Boundary terms in a cluster bound for the Hubbard model on the square lattice with diagonal bonds at n = 1

Spin-½ electrons move on an infinite two-dimensional lattice. The bond vectors, in the lattice basis, are of two types:
  α (sides): (1,0), (0,1), with t = 1
  β (diagonals): (1,1), (1,−1), with t = −0.2
Each site has eight bonds.

  H = −Σ_bonds t T_ij + Σ_sites U d_i,

with T_ij = Σ_σ (c†_iσ c_jσ + h.c.), n_i = n_i↑ + n_i↓ and d_i = n_i↑ n_i↓. Here U = 5. There is n = 1 electron per site, and e is the ground-state energy per site.

Take the cluster 00 01 02 10 11, with sites numbered 1 to 5 in that order. Sites are named by position, so 10 is the site at (1,0). Which equalities between the means of equivalent operators raise its lower bound on e most, once the weights of H's own terms are optimized?

Bounds are rounded outwards (lower ones down, upper ones up). Gaps and percentages come from the printed numbers.

Averaging a ground state over the lattice's symmetries keeps its energy and gives equivalent terms equal means. So if a cluster operator h has the same total coefficient, for each type of term, as one cell of H − μ Σ n_i, then e − μ = ⟨h⟩, which is at least the lowest level λ of h over all sectors of particle number and Sᶻ. Each bound has its own best μ, and a cluster's means refer to a mixture of the lowest states of h with the right density. The cluster has the bonds α 12 14 23 25 45, β 15 24 35. Equal weights give
  h = −0.4(T_12 + T_14 + T_23 + T_25 + T_45) + (2/15)(T_15 + T_24 + T_35) + (d_1 + d_2 + d_3 + d_4 + d_5) − μ[0.2(n_1 + n_2 + n_3 + n_4 + n_5)],
and e ≥ −1.3738 at μ ≈ 2.00. The largest sector has 100 states. Some of the means that should agree are (uncertified)
  d_1 0.115, d_2 0.176, d_3 0.103, d_4 0.152, d_5 0.110;
  T_12 0.688, T_14 1.103, T_23 1.489, T_25 0.659, T_45 1.073;
  T_15 −0.008, T_24 −0.034, T_35 −0.135;
  n_1 0.999, n_2 1.033, n_3 0.961, n_4 1.013, n_5 0.994.
The optimized weights, at μ = 2.14, round to
  h = −0.53 T_12 − 0.37 T_14 − 0.2 T_23 − 0.53 T_25 − 0.37 T_45 + 0.23 T_15 + 0.16 T_24 + 0.01 T_35 + 0.65 d_1 + 2.67 d_2 − 0.08 d_3 + 1.06 d_4 + 0.7 d_5 − 0.28 n_1 − 1.2 n_2 + 0.04 n_3 − 0.4 n_4 − 0.3 n_5.
With 0, 1, 2, … electrons the lowest levels are about 0.00, −1.60, −2.53, −2.96, −3.350, −3.348, −3.349, −3.28, −2.85, −1.32, 0.72. The proved minimum gives e ≥ −3.3501 + 2.14 = −1.2101. A separate certificate, not shown, has less rounded coefficients, and its own minimum over all particle numbers gives −1.2078.

Upper bounds come from trial states. Uncorrelated sites, filled at random so as to minimize just the on-site terms, have energy 0. A Hartree–Fock state in a doubled cell (local spins up to 0.39, hardly any net spin) gives e ≤ −0.6818. Separate strips holding 3/4 of the bonds, in matrix-product states of bond dimension 120, give e ≤ −0.6523. A gap is the distance from a lower bound to −0.6818, relative to the energy 0.6818 gained over the uncorrelated sites.

If operators F and G are equivalent in the lattice, a multiple of F − G may be added to h, and the best one forces ⟨F⟩ = ⟨G⟩. We write S_i for the spin at i, X_ij = Σ_σ (c†_iσ c_jσ + h.c.) n_i,−σ, Y_ij = Σ_σ (c†_iσ c_jσ + h.c.)(n_i,−σ − n_j,−σ)² and S_ij = ½ c†_i σ c_j + h.c. (σ being the Pauli matrices). For the five types of operator whose means disagree most, among simple ones on up to three orbitals, imposing just the most violated relation gives
  S_4·S_15 − S_2·S_35, with mean 0.260: e ≥ −1.1910;
  X_15 − X_35, with mean 0.179: e ≥ −1.1802;
  Y_14 − Y_23, with mean 0.110: e ≥ −1.1988;
  S_1·S_35 − S_3·S_15, with mean 0.085: e ≥ −1.2020;
  S_3·S_24 − S_4·S_35, with mean 0.083: e ≥ −1.2062.
Each step below makes such trials and keeps the best, reoptimizing all coefficients. An arrow is a translation, and ~ another symmetry.
step | F | G | their sites | ⟨F⟩, ⟨G⟩ before | both after | lower bound | its rise as a share of the starting gap
1 | X_15 | X_35 | 00 11 ~ 02 11 | 0.176, −0.003 | 0.125 | −1.1802 | 5.2%
2 | X_51 | X_53 | 11 00 ~ 11 02 | 0.149, −0.001 | 0.092 | −1.1656 | 2.8%
3 | S_4·S_15 | S_2·S_35 | 10 00 11 ~ 01 02 11 | 0.009, −0.123 | −0.071 | −1.1599 | 1.1%
4 | n_5 S_1·S_4 | n_5 S_2·S_3 | 11 00 10 ~ 11 01 02 | −0.212, −0.304 | −0.267 | −1.1547 | 1.0%
5 | Y_25 | Y_12 | 01 11 ~ 00 01 | 0.743, 0.673 | 0.710 | −1.1483 | 1.2%
6 | S_1·S_24 | S_2·S_15 | 00 01 10 ~ 01 00 11 | −0.038, −0.096 | −0.060 | −1.1441 | 0.8%
7 | S_2·S_15 | S_2·S_35 | 01 00 11 ~ 01 02 11 | −0.060, −0.097 | −0.088 | −1.1418 | 0.4%
8 | n_4 S_1·S_2 | n_1 S_2·S_5 | 10 00 01 ~ 00 01 11 | −0.233, −0.271 | −0.251 | −1.1407 | 0.2%
9 | S_2·S_4 | S_3·S_5 | 01 10 → 02 11 | 0.115, 0.087 | 0.113 | −1.1387 | 0.4%

Optimizing the weights of H's terms imposes 14 relations and gives −1.2078. Whole families, with P_ij = c†_i↑ c†_i↓ c_j↓ c_j↑ + h.c. and R_kij = c†_k↑ c†_k↓ (c_i↓ c_j↑ + c_j↓ c_i↑) + h.c., add to that:
family | more relations | lower bound | share of that gap closed
+ X_ij | 16 | −1.1606 | 9.0%
+ S_k·S_ij | 18 | −1.1709 | 7.0%
+ d_k S_i·S_j | 18 | −1.1781 | 5.6%
+ d_k T_ij | 18 | −1.1792 | 5.4%
+ P_ij | 6 | −1.1827 | 4.8%
+ R_kij | 18 | −1.1835 | 4.6%
+ n_k S_i·S_j | 18 | −1.1859 | 4.2%
+ n_i n_j | 6 | −1.1863 | 4.1%
+ S_i·S_j | 6 | −1.1872 | 3.9%
+ n_i d_j | 16 | −1.1901 | 3.4%
+ n_k n_i n_j | 5 | −1.1914 | 3.1%
+ n_k T_ij | 18 | −1.1920 | 3.0%
+ Y_ij | 6 | −1.1969 | 2.1%
+ d_i d_j | 6 | −1.1994 | 1.6%
+ the families on up to two orbitals together | 62 | −1.1432 | 12%
The first eight families' largest mismatches at the optimized weights are X_15 0.176 against X_35 −0.003; S_4·S_15 0.009 against S_2·S_35 −0.251; d_4 S_3·S_5 0.005 against d_3 S_2·S_4 −0.013; d_5 T_23 0.116 against d_1 T_45 0.058; P_24 −0.015 against P_15 −0.047; R_124 0.186 against R_235 0.145; n_4 S_1·S_5 0.145 against n_1 S_2·S_4 0.101; n_2 n_4 0.986 against n_1 n_5 0.953.

Result: −1.1387 ≤ e ≤ −0.6818, a gap of 67%. The lower bound comes from step 9, by a separate certificate that is not shown.